Second-order bounds on the C2–C3 π bond order in 3-borylaniline

3-Borylaniline, C₆H₈BN, is the planar ring C(NH₂)–CH–C(BH₂)–CH–CH–CH, numbered 1 to 6 in that order, with N7 on C1 and B8 on C3. The ring atoms lie on a circle in the yz plane, with z pointing from its centre to C1 and numbers increasing from +z towards +y, and outside bonds are radial (120° angles within substituents). It has C1–C2 = 1.41, C2–C3 = 1.41, C3–C4 = 1.41, C4–C5 = 1.40, C5–C6 = 1.40, C6–C1 = 1.41, C1–N7 = 1.38, C3–B8 = 1.54, N–H = 1.01, C–H = 1.09 and B–H = 1.19 Å. Ĥ is the Coulomb Hamiltonian of 8 π electrons (48 more are frozen) in 8 orbitals: π₁² π₂² π₃² π₄² of Hartree–Fock (RHF) in cc-pVDZ, and the 4 virtual π combinations closest to the STO-3G space. Its rounded integrals define a finite-basis problem, not the continuum one. Energies are in Eh, with totals counted from E(RHF) = −311.010 Eh. The Fock levels are π₁ −0.531 (31% on N7), π₂ −0.442 (39% on N7), π₃ −0.339 (26% on C6), π₄ −0.283 (26% on C4), π₅ 0.158 (50% on B8), π₆ 0.256 (29% on C5), π₇ 0.322 (37% on B8) and π₈ 0.486 (23% on C3). Percentages are uncertified weights of orbitals on atoms and, below, of vectors in excitations i → a of the RHF determinant (only the largest are listed).

ψ is the lowest of 1764 ¹A′ states (in Cs), and A is the C2–C3 π bond order, ½(u†v + v†u) summed over spin, for their atomic p_x orbitals u and v. Operators are projected on these states. Atomic orbitals are the valence STO-3G functions, projected on the active orbitals and Löwdin-orthogonalized. Enclose ⟨A⟩ in ψ with a width quadratic in the error of the trial states φ: configuration interaction truncated by excitation rank. A sharp floor under the second level may be used. Bounds are rounded outwards. Widths are taken from the printed bounds; other table entries, intermediate steps and diagnostics use unrounded values.

As exceptions, shares of the width and ratios quoted in the text come from the printed numbers. The bound s on the sine of φ's angle to ψ is rounded up.

The one-electron matrix of A has the rounded eigenvalues −0.5, 0 (×6), 0.5. Filling the unrounded ones from either end with 4 pairs gives A₋ = −1 ≤ A ≤ A₊ = 1. The second ¹A′ level (53% π₄ → π₅), rounded down, is β = 0.154. A verified Cholesky factorization of Ĥ − β plus a rank-one term proves that only ψ lies below it (this step needs the whole matrix, and is not timed below). Let E and a be the means in φ, r = (Ĥ − E)φ, σ = ‖r‖ and f = (A − a)φ. By Temple and Eckart, the sine of φ's angle to ψ is at most s = σ/√(σ² + (β − E)²).

For x ⊥ φ, subtracting [Ĥ, |x⟩⟨φ| − |φ⟩⟨x|] from A leaves ⟨A⟩ unchanged since ψ is an eigenstate (the hypervirial theorem). In φ, the mean becomes a′ = a − 2⟨r, x⟩ and the spread ρ = ‖f − Kx‖, where K is Ĥ − E projected off φ. Splitting ψ along and across φ then puts ⟨A⟩ between a′ ∓ 2sρ + s²(A∓ − a′ ∓ 2σ‖x‖), and solving Kx ≈ f removes the term linear in s.

CISDTQ5 has E = −0.0645 and σ = 0.007939, so s = 0.007939/√(0.007939² + 0.2185²) ≈ 0.0364. It has a = 0.60091, ‖f‖ = 0.4599 and ⟨r, f⟩ = −7.03×10⁻⁸. On f, K has mean 0.54904 and root mean square 0.62323, so the best multiple is x = (0.54904/0.62323²) f = 1.41 f, with ρ = 0.4599×√(1 − (0.54904/0.62323)²) ≈ 0.218. With x minimizing ρ among m vectors f, Kf, …:
m | ms | ρ | ‖x‖ | a′ | 2sρ | lower | upper
0 | – | 0.460 | 0 | 0.60091 | 0.0334 | 0.565 | 0.635
1 | 16 | 0.218 | 0.650 | 0.60091 | 0.0158 | 0.582 | 0.618
2 | 38 | 0.117 | 0.979 | 0.60070 | 0.00853 | 0.590 | 0.610
4 | 64 | 0.0486 | 1.19 | 0.60085 | 0.00353 | 0.5951 | 0.6050
8 | 97 | 0.00779 | 1.27 | 0.60086 | 0.000566 | 0.5981 | 0.6020
16 | 140 | 0.000150 | 1.28 | 0.60086 | 1.09×10⁻⁵ | 0.5987 | 0.6015

At m = 16 the bounds are 0.60086 − 1.09×10⁻⁵ − 0.00132×(1.601 + 0.020) and 0.60086 + 1.09×10⁻⁵ + 0.00132×(0.399 + 0.020). The two terms in ρ are then 0.78% of the width, against 95% at m = 0. The last x is 24% π₄ → π₅, 19% π₃ → π₆ and 8.4% π₄ → π₇, and its largest contributions to a′ − a are −4.1×10⁻⁶ (π₁ π₂ π₃² π₄² → π₅² π₆² π₈²), −3.3×10⁻⁶ (π₂² π₃² π₄² → π₅² π₆² π₈²) and −3.2×10⁻⁶ (π₁ π₂ π₃² π₄² → π₅ π₆² π₇ π₈²).

Diagonalization gives 0.6008508, from which these errors are counted. Each row uses the first m within 15% of its best width, and the last column divides its width by 0.0338, the distance from RHF's 0.6347 to the uncertified true 0.6009 (A₋ or A₊ marks a bound no better than that):
φ | dimension | σ | s | error of a | of the last a′ | width at m = 0 | m used | lower | upper | relative width
RHF | 1 | 0.226 | 0.826 | 0.034 | 0.033 | 2.0 | 0 | A₋ | A₊ | 59
CISD | 153 | 0.0714 | 0.316 | 0.0052 | 0.0020 | 0.77 | 8 | 0.41 | 0.67 | 7.7
CISDT | 569 | 0.0643 | 0.286 | 0.0040 | 0.0015 | 0.69 | 8 | 0.45 | 0.66 | 6.2
CISDTQ | 1195 | 0.00887 | 0.0406 | 7.5×10⁻⁵ | 1.5×10⁻⁵ | 0.078 | 16 | 0.5981 | 0.6016 | 0.10
CISDTQ5 | 1611 | 0.00794 | 0.0364 | 6.3×10⁻⁵ | 1.2×10⁻⁵ | 0.070 | 16 | 0.5987 | 0.6015 | 0.083
CISDTQ56 | 1747 | 0.000139 | 0.000636 | 1.4×10⁻⁸ | <10⁻⁸ | 0.0013 | 32 | 0.6008501 | 0.6008510 | 2.7×10⁻⁵

For RHF the commutator gains less than 15%. From CISD to CISDTQ56, s falls 500-fold, the plain width 590-fold and the corrected one 290000-fold. The RHF value, 0.63473618, is first excluded by CISDTQ, and CISDTQ56 proves that correlation in this space lowers ⟨A⟩ by 0.0338851 to 0.0338861. Of the uncertified shift, −0.0338, changes of occupation (chiefly π₃ −0.072, π₄ −0.064, π₅ +0.052, π₆ +0.071 and π₇ +0.030) supply −0.0274. The other −0.0064 is off-diagonal, A_pq times the density matrix, with its largest terms from π₅–π₇ (2×0.0833×(−0.0328) ≈ −0.0055), π₅–π₈ (2×0.147×(−0.00899) ≈ −0.0026) and π₂–π₄ (2×0.0650×0.0195 ≈ 0.0025).